Weighted clusters for the spin-1/2 XXZ model in a field on the simple cubic lattice with third-neighbour bonds, J = (1, 0.2), Δ = 0.5, h = 2

Spins 1/2 sit on the infinite simple cubic lattice with third-neighbour bonds. Its 3D cell has one site (A), and A(1,0,0) is A shifted by (1,0,0) cells. Each cell's seven bonds form two symmetry classes:
class 1, J₁ = 1: A–A(1,0,0), A–A(0,1,0), A–A(0,0,1) (first neighbours, making a connected net)
class 2, J₂ = 0.2: A–A(1,1,1), A–A(1,1,−1), A–A(1,−1,1), A–A(1,−1,−1) (third neighbours, making separate nets)
H = Σ J (SˣᵢSˣⱼ + SʸᵢSʸⱼ + Δ SᶻᵢSᶻⱼ) − h Σ Sᶻᵢ counts each bond once, with Δ = 0.5, h = 2 and ħ = 1. Bound the ground-state energy per site, e.

Bounds are rounded outwards (lower ones down, upper ones up). Unless stated otherwise, gaps and percentages come from the printed numbers.

Let t₁, t₂ be the means of ⟨SˣSˣ + SʸSʸ⟩ over each class, z₁, z₂ those of ⟨SᶻSᶻ⟩ over each class and m that of ⟨Sᶻ⟩ over the sites. Then e = 3t₁ + 0.8 t₂ + 1.5 z₁ + 0.4 z₂ − 2m. Let each bond take the field (5/19)|J| from each end. One bond splits by its total Sᶻ, with levels −0.625, 0.375, −21/152, 59/152 in class 1; −0.125, 0.075, −21/760, 59/760 in class 2. Term by term, e ≥ −3 × 0.625 − 4 × 0.125 = −2.3750.

Any state bounds e from above. These repeat a unit along the given cell vectors, perhaps with commuting or disjoint gates on top, so that interval arithmetic can evaluate them on the infinite lattice.
optimized unit | repeated by | e ≤
two unentangled spins | (1,1,0) (1,0,1) (0,1,1) | −1.1254
two spins with 14 commuting gates exp(−iθSᶻSᶻ), one a bond, in local axes | (1,1,0) (1,0,1) (0,1,1) | −1.1746
one 16-site cluster | (2,−2,0) (1,1,2) (1,1,−2) | −1.1548
one 16-site cluster joined by four 4-site gates | (2,−2,0) (1,1,2) (1,1,−2) | −1.1674

For Anderson's cluster bound, spread one cell's total couplings, 3 for t₁, 0.8 for t₂, 1.5 for z₁, 0.4 for z₂ and −2 for m, over the matching terms in a cluster, to make an operator W. Averaged over its symmetry copies, ⟨W⟩ = e in the ground state, so e ≥ λ for its lowest eigenvalue λ. The weights can be tuned, and other terms added with weights that cancel over equivalent places, since neither changes that average. These are six of 47 clusters tried with tuned weights, each the best trade-off of bound and simplicity in its size range, except III, picked as a weaker contrast:
I, a class-2 bond with three of its 26 neighbours: A, A(1,1,1), A(0,1,1), A(0,1,0), A(0,0,1)
II, a square with three of its 41 neighbours: A, A(1,0,0), A(0,1,1), A(−1,0,0), A(−1,1,1), A(0,1,0), A(0,0,1)
III, a class-2 bond with six of its 26 neighbours: A, A(1,1,1), A(1,0,0), A(0,1,0), A(0,0,1), A(1,1,0), A(1,0,1), A(0,1,1)
IV, a class-2 square with five of its 45 neighbours: A, A(1,1,1), A(2,0,0), A(1,−1,−1), A(1,0,0), A(1,1,0), A(1,−1,0), A(1,0,1), A(1,0,−1)
V, a class-1 square with eight of its 40 neighbours: A, A(1,0,0), A(1,1,0), A(0,1,0), A(0,0,1), A(0,0,−1), A(1,0,1), A(1,0,−1), A(0,1,1), A(0,1,−1), A(1,1,1), A(1,1,−1)
VI, a class-1 square with ten of its 40 neighbours: A, A(1,0,0), A(1,1,0), A(0,1,0), A(0,1,1), A(0,1,−1), A(0,0,1), A(0,0,−1), A(1,1,1), A(1,1,−1), A(1,0,1), A(1,0,−1), A(−1,0,0), A(1,2,0)

The table has certified lower bounds on e, with the number of free weights in brackets. The gap is from a row's best bound to the best trial state's energy, relative to that energy's magnitude, 1.1746.
cluster | sites | bonds by class | equal weights | tuned weights | added pair terms | added three-site terms | gap | seconds
I | 5 | 5+1 | −1.5594 | −1.5154 (7) | −1.4591 (11) | −1.4517 (27) | 24% | 0.2
II | 7 | 7+3 | −1.5236 | −1.3488 (17) | −1.3351 (27) | −1.3274 (93) | 13% | 1
III | 8 | 12+4 | −1.3550 | none free | none free | none free | 15% | 0.6
IV | 9 | 10+4 | −1.4467 | −1.3173 (7) | −1.2993 (15) | −1.2932 (51) | 10% | 6
V | 12 | 20+8 | −1.3033 | −1.2773 (5) | −1.2761 (9) | −1.2751 (36) | 8.6% | 8
VI | 14 | 22+12 | −1.3133 | −1.2592 (26) | −1.2455 (60)* | not run | 6.0% | 62
A * marks a search that stopped early. On VI, tuned weights close 39% of the gap from −1.3133 and added pair terms 9.9%. The 7 sites of II beat the 8 of III by 0.0276.

Number the sites of IV from 1 to 9. Each row's terms share its weight evenly.
for | terms | equal weight | mean in a ground state of that W | tuned weight
t₁ | 1–5, 3–5 | 0.6 | −0.244 | 1.88
t₁ | 2–6, 2–8, 4–7, 4–9 | 1.2 | −0.291 | −0.1
t₁ | 5–6, 5–7, 5–8, 5–9 | 1.2 | −0.230 | 1.22
t₂ | 1–2, 1–4, 2–3, 3–4 | 0.8 | −0.229 | 0.8
z₁ | 1–5, 3–5 | 0.3 | −0.081 | −0.35
z₁ | 2–6, 2–8, 4–7, 4–9 | 0.6 | −0.102 | 0.35
z₁ | 5–6, 5–7, 5–8, 5–9 | 0.6 | −0.076 | 1.5
z₂ | 1–2, 1–4, 2–3, 3–4 | 0.4 | −0.067 | 0.4
m | 1, 3 | −4/9 | 0.289 | −0.48
m | 2, 4 | −4/9 | −0.066 | −0.25
m | 5 | −2/9 | −0.104 | −0.85
m | 6, 7, 8, 9 | −8/9 | 0.289 | −0.42
Equal weights let m be −0.104 on site 5 but 0.289 on the equivalent site 1. Tuning gives these two terms the weights −0.85 and −0.24, and both means become 0.153 in a mixture of the tuned W's lowest states. For total Sᶻ = −1/2, 1/2, 3/2, 5/2, 7/2, W's lowest levels are −1.2944, −1.3172, −1.3173, −1.2651, −1.0831, and no other sector goes below the least of them. With these rounded weights, interval Cholesky factorization proves W ≥ −1.3173, so e ≥ −1.3173.

That optimum still tells apart operators that the lattice makes equivalent. Added terms equalize the sets (a), (b) and (c) in turn, each the best of up to four tried, using seven of the eight further free weights.
set | added terms | mean just before its turn | weight
(a) | Sᶻ₁Sᶻ₆, Sᶻ₁Sᶻ₇, Sᶻ₁Sᶻ₈, Sᶻ₁Sᶻ₉, Sᶻ₃Sᶻ₆, Sᶻ₃Sᶻ₇, Sᶻ₃Sᶻ₈, Sᶻ₃Sᶻ₉ | 0.006 | −1.3
(a) | Sᶻ₄Sᶻ₅, Sᶻ₂Sᶻ₅ | 0.029 | 1.14
(a) | Sᶻ₇Sᶻ₉, Sᶻ₆Sᶻ₈ | 0.007 | 0.34
(a) | Sᶻ₇Sᶻ₈, Sᶻ₆Sᶻ₉ | 0.004 | −0.18
(b) | Sᶻ₁Sᶻ₃ | 0.013 | 0.32
(b) | Sᶻ₆Sᶻ₇, Sᶻ₈Sᶻ₉ | −0.010 | −0.32
(c) | SˣSˣ + SʸSʸ on 1–6, 1–7, 1–8, 1–9, 3–6, 3–7, 3–8, 3–9 | 0.228 | −1.19
(c) | SˣSˣ + SʸSʸ on 2–5, 4–5 | 0.231 | 0.27
(c) | SˣSˣ + SʸSʸ on 6–8, 7–9 | 0.235 | 0.75
(c) | SˣSˣ + SʸSʸ on 6–9, 7–8 | 0.233 | 0.17
The twelve earlier weights are now 0.22, 0.14, 2.64, 0.8, 1.77, 0.07, −0.34, 0.4, −0.68, −0.41, −0.98, 0.07. With this rounding, W ≥ −1.2996, so e ≥ −1.2996, a gain of 0.0177. With unrounded weights, the three steps bring 62.6%, 12.6% and 24.8% of the gain. The table's −1.2993 comes from a separate certificate, with all 15 free weights tuned to seven decimals.

The best lower bound is the table's entry for VI with added pair terms, whose certificate isn't printed. So −1.2455 ≤ e ≤ −1.1746, which is 0.0492 to 0.1201 below the unentangled state's −1.1254. Diagonalizing 15 sites with periods (2,0,−1) (1,0,2) (0,3,0) gives an uncertified −0.6488, which the upper bound rules out for the infinite lattice.
uncertified mean | optimum of cluster VI | best trial state | difference × coefficient in e
t₁ | −0.2479 | −0.2328 | 0.0453
t₂ | −0.2335 | −0.2142 | 0.0154
z₁ | −0.0080 | 0.0058 | 0.0207
z₂ | 0.0075 | 0.0223 | 0.0059
m | 0.1525 | 0.1613 | −0.0176
The last column adds up to 0.0697, which differs from cluster VI's gap of 0.0709 as its optimum's means are only approximate.

Retuning cluster V, without added terms, at other values of h gives these bounds, beside some of its uncertified means:
h | e ≥ | m
0.5 | −1.1418 | 0.03
1 | −1.1714 | 0.08
1.5 | −1.2134 | 0.09
2.5 | −1.3601 | 0.17
3 | −1.4626 | 0.24
4 | −1.7302 | 0.33
Used as a trial state at another h, the original ground state has energy e + (−m)(h − 2), which can't be below that row's bound. Since e ≤ −1.1746, h = 4 gives m ≤ (−1.7302 + 1.1746)/(−2) ≤ 0.278 and h = 0.5 gives m ≥ (−1.1418 + 1.1746)/1.5 ≥ 0.021.